Choosing moments to bound the energy of a C₁₂H₁₂ hydrocarbon with one hexagon in the Hubbard model

The molecule is C₁₂H₁₂, with the SMILES C=CC1=CC(=C)C=C(C=C)C1=C. Its 12 carbons, numbered in that order, have one π orbital each, and the 12 bonds are 1–2–3–4–5–6, 7–8–9–10, 11–12, 3–11, 5–7 and 8–11. The Hamiltonian is H = −t Σ hᵢⱼ + U Σ nᵢ↑nᵢ↓, where hᵢⱼ = Σσ (c†ᵢσ cⱼσ + h.c.) hops along a bond. Here t = 1 and U = 2, so energies are in units of t.

E₀ is the lowest energy of this finite lattice model with 12 π electrons. Which of 11 families of constraints raise a lower bound on it most?

Bounds are rounded outwards (lower ones down, upper ones up). Unless stated otherwise, gaps and percentages come from the printed numbers.

The Hückel levels are ±2.340, ±1.618, ±1.565, ±1, ±0.618 and ±0.273, so 12 free electrons close a shell below a gap of 0.546, at a total of −14.83. With the interaction, the best determinant found, which breaks spin symmetry with |n↑ − n↓| up to 0.71, gives E₀ ≤ −9.0423, and a Lanczos vector of spin 0 over 853,776 determinants gives E₀ ≤ −9.8920. Their difference, 0.8497, serves as the correlation energy.

A ground state makes the matrix ⟨A†B⟩ positive semidefinite for A, B in any list of operators, and has ⟨A†(Σnᵢ − 12)⟩ = 0, so the least ⟨H⟩ under these conditions is a lower bound. The first list has 1, cᵢσ, nᵢ, nᵢ↑nᵢ↓, cᵢ↑cᵢ↓, the spins Sᵢ and their adjoints. Averaging over spin rotations, particle–hole conjugation and the symmetry (1↔10, 2↔9, 3↔8, 4↔7) leaves 180 unknown moments, and the bound is −14.8284, which up to rounding is no better than dropping the interaction. No state has the optimal moments found. They make atom 2 empty, single and double with probabilities p₀ = 0.000, p₁ = 1.000 and p₂ = 0.000, for which Cauchy–Schwarz limits √(⟨h₁₂⟩² + ⟨h₂₃⟩²) to √(8p₁)(√p₀ + √p₂) = 0.00, yet they have √(1.790² + 0.859²) = 1.99.

At atom 3 the equations of motion are
  [c₃↑, H] = −c₂↑ − c₄↑ − c₁₁↑ + 2n₃↓c₃↑,
  [n₃↓c₃↑, H] = 2n₃↓c₃↑ − (n₃↓c₂↑ − S⁻₃c₂↓ + c†₂↓c₃↑c₃↓) − (n₃↓c₄↑ − S⁻₃c₄↓ + c†₄↓c₃↑c₃↓) − (n₃↓c₁₁↑ − S⁻₃c₁₁↓ + c†₁₁↓c₃↑c₃↓).
They suggest some of these 11 candidates, each taken together with adjoints, spin-rotated images and i ↔ j:
- Hubbard operators: nᵢ↓cᵢ↑ on the 12 atoms
- bond hops: c†ᵢσ cⱼσ′ on the 12 bonds
- bond pairs: cᵢσ cⱼσ′ on the 12 bonds
- spin-dressed electrons: Sᶻᵢcⱼ↑ + S⁻ᵢcⱼ↓ on the 12 bonds
- charge-dressed electrons: nᵢcⱼ↑ on the 12 bonds
- spin-3/2 operators: S⁺ᵢcⱼ↓ on the 12 bonds
- assisted hops: Σσ (nᵢ,−σ − ½)c†ᵢσ cⱼσ on the 12 bonds
- distant spin dressings: Sᶻᵢcₖ↑ + S⁻ᵢcₖ↓ on the 16 pairs i, k two bonds apart
- distant charge dressings: nᵢcₖ↑ on the 16 pairs i, k two bonds apart
- two-site density matrices: ρ ⪰ 0 on the 12 bonds
- three-site density matrices: ρ ⪰ 0 on the 16 connected triples

Each round tries every candidate left. The table gives the share of the remaining gap that it closes, and the best is kept. A row ends when its family is kept. We stop after six rounds. Figures for sets whose bounds aren't printed use unrounded values.

candidate | round 1 | round 2 | round 3 | round 4 | round 5 | round 6
Hubbard operators | 89%
bond hops | 81% | 0.3% | 11% | 4% | 4% | 3%
bond pairs | 46% | 0% | 0% | 0% | 0% | 0%
spin-dressed electrons | 0% | 56%
charge-dressed electrons | 61% | 20% | 13% | 8%
spin-3/2 operators | 0% | 0% | 17% | 0% | 0% | <0.1%
assisted hops | 45% | 0% | 0% | 0% | 0% | 0%
distant spin dressings | 0% | 38% | 49%
distant charge dressings | 0% | 9% | 6% | 3% | 19%
two-site density matrices | 39% | 0% | 0% | 0% | 1% | 1%
three-site density matrices | 69% | 16% | 24% | 6% | 10% | 6%

round | added | moments | largest block | seconds for the kept set | E₀ ≥ | gap/correlation energy
1 | Hubbard operators | 232 | 16 | 0.1 | −10.4241 | 63%
2 | spin-dressed electrons | 416 | 30 | 0.3 | −10.1266 | 28%
3 | distant spin dressings | 847 | 46 | 0.7 | −10.0106 | 14%
4 | charge-dressed electrons | 1253 | 60 | 2.0 | −10.0014 | 13%
5 | distant charge dressings | 1926 | 76 | 8.6 | −9.9802 | 10%
6 | three-site density matrices | 2110 | 76 | 11 | −9.9747 | 9.7%

The spin-dressed electrons work together with the Hubbard operators: they raise the bound by under 0.001 in round 1, but by 0.2975 in round 2. Once the Hubbard operators are in, the gain from bond hops falls from 3.988 to 0.002. Leaving one family out of the final set multiplies its gap by 3.2 (Hubbard operators), 2.2 (spin-dressed electrons), 1.58 (distant spin dressings), 1.31 (charge-dressed electrons), 1.19 (distant charge dressings) and 1.07 (three-site density matrices).

Here are some uncertified moments of the optima found, beside the symmetry-averaged trial state's. Spin correlations are left out where the energy needn't fix them yet.

moment | round 1 | round 2 | round 6 | trial state
⟨n₁↑n₁↓⟩ | 0.116 | 0.130 | 0.138 | 0.142
⟨n₂↑n₂↓⟩ | 0.153 | 0.161 | 0.163 | 0.165
⟨n₃↑n₃↓⟩ | 0.156 | 0.173 | 0.182 | 0.187
⟨n₄↑n₄↓⟩ | 0.129 | 0.151 | 0.164 | 0.171
⟨n₅↑n₅↓⟩ | 0.172 | 0.183 | 0.185 | 0.190
⟨n₆↑n₆↓⟩ | 0.080 | 0.105 | 0.117 | 0.127
⟨n₁₁↑n₁₁↓⟩ | 0.166 | 0.178 | 0.181 | 0.186
⟨h₁₂⟩ | 1.560 | 1.597 | 1.612 | 1.637
⟨h₂₃⟩ | 0.907 | 0.855 | 0.825 | 0.800
⟨h₃₄⟩ | 1.226 | 1.295 | 1.343 | 1.370
⟨h₃,₁₁⟩ | 0.862 | 0.849 | 0.841 | 0.822
⟨h₄₅⟩ | 0.976 | 0.958 | 0.935 | 0.910
⟨h₅₆⟩ | 1.246 | 1.269 | 1.284 | 1.331
⟨h₁₁,₁₂⟩ | 1.351 | 1.375 | 1.378 | 1.410
⟨S₁·S₂⟩ | – | −0.444 | −0.440 | −0.446
⟨S₂·S₃⟩ | – | −0.158 | −0.114 | −0.098
⟨S₃·S₄⟩ | – | −0.308 | −0.295 | −0.295
⟨S₃·S₁₁⟩ | – | −0.148 | −0.109 | −0.100
⟨S₄·S₅⟩ | – | −0.180 | −0.141 | −0.126
⟨S₅·S₆⟩ | – | −0.304 | −0.291 | −0.302

With the multipliers checked in interval arithmetic, the families kept give −9.9747 ≤ E₀ ≤ −9.8920. For other values of U, here is the bracket with the first list and Hubbard operators, and the share of it that one more family closes.

U | 1 | 4 | 8 | 16
E₀ ≤ | −12.099 | −6.809 | −3.895 | −2.028
E₀ ≥ | −12.287 | −7.861 | −5.077 | −2.849
bond hops | 0% | 3% | 3% | 2%
bond pairs | 0% | 0% | 0% | 0%
spin-dressed electrons | 55% | 55% | 56% | 59%
charge-dressed electrons | 22% | 20% | 20% | 17%
spin-3/2 operators | 0% | 0% | 0% | 0%
assisted hops | 0% | 0% | 0% | 0%
distant spin dressings | 42% | 30% | 21% | 11%
distant charge dressings | 15% | 4% | 1% | 0.2%
two-site density matrices | 0% | 0% | 0% | 0%
three-site density matrices | 9% | 24% | 32% | 38%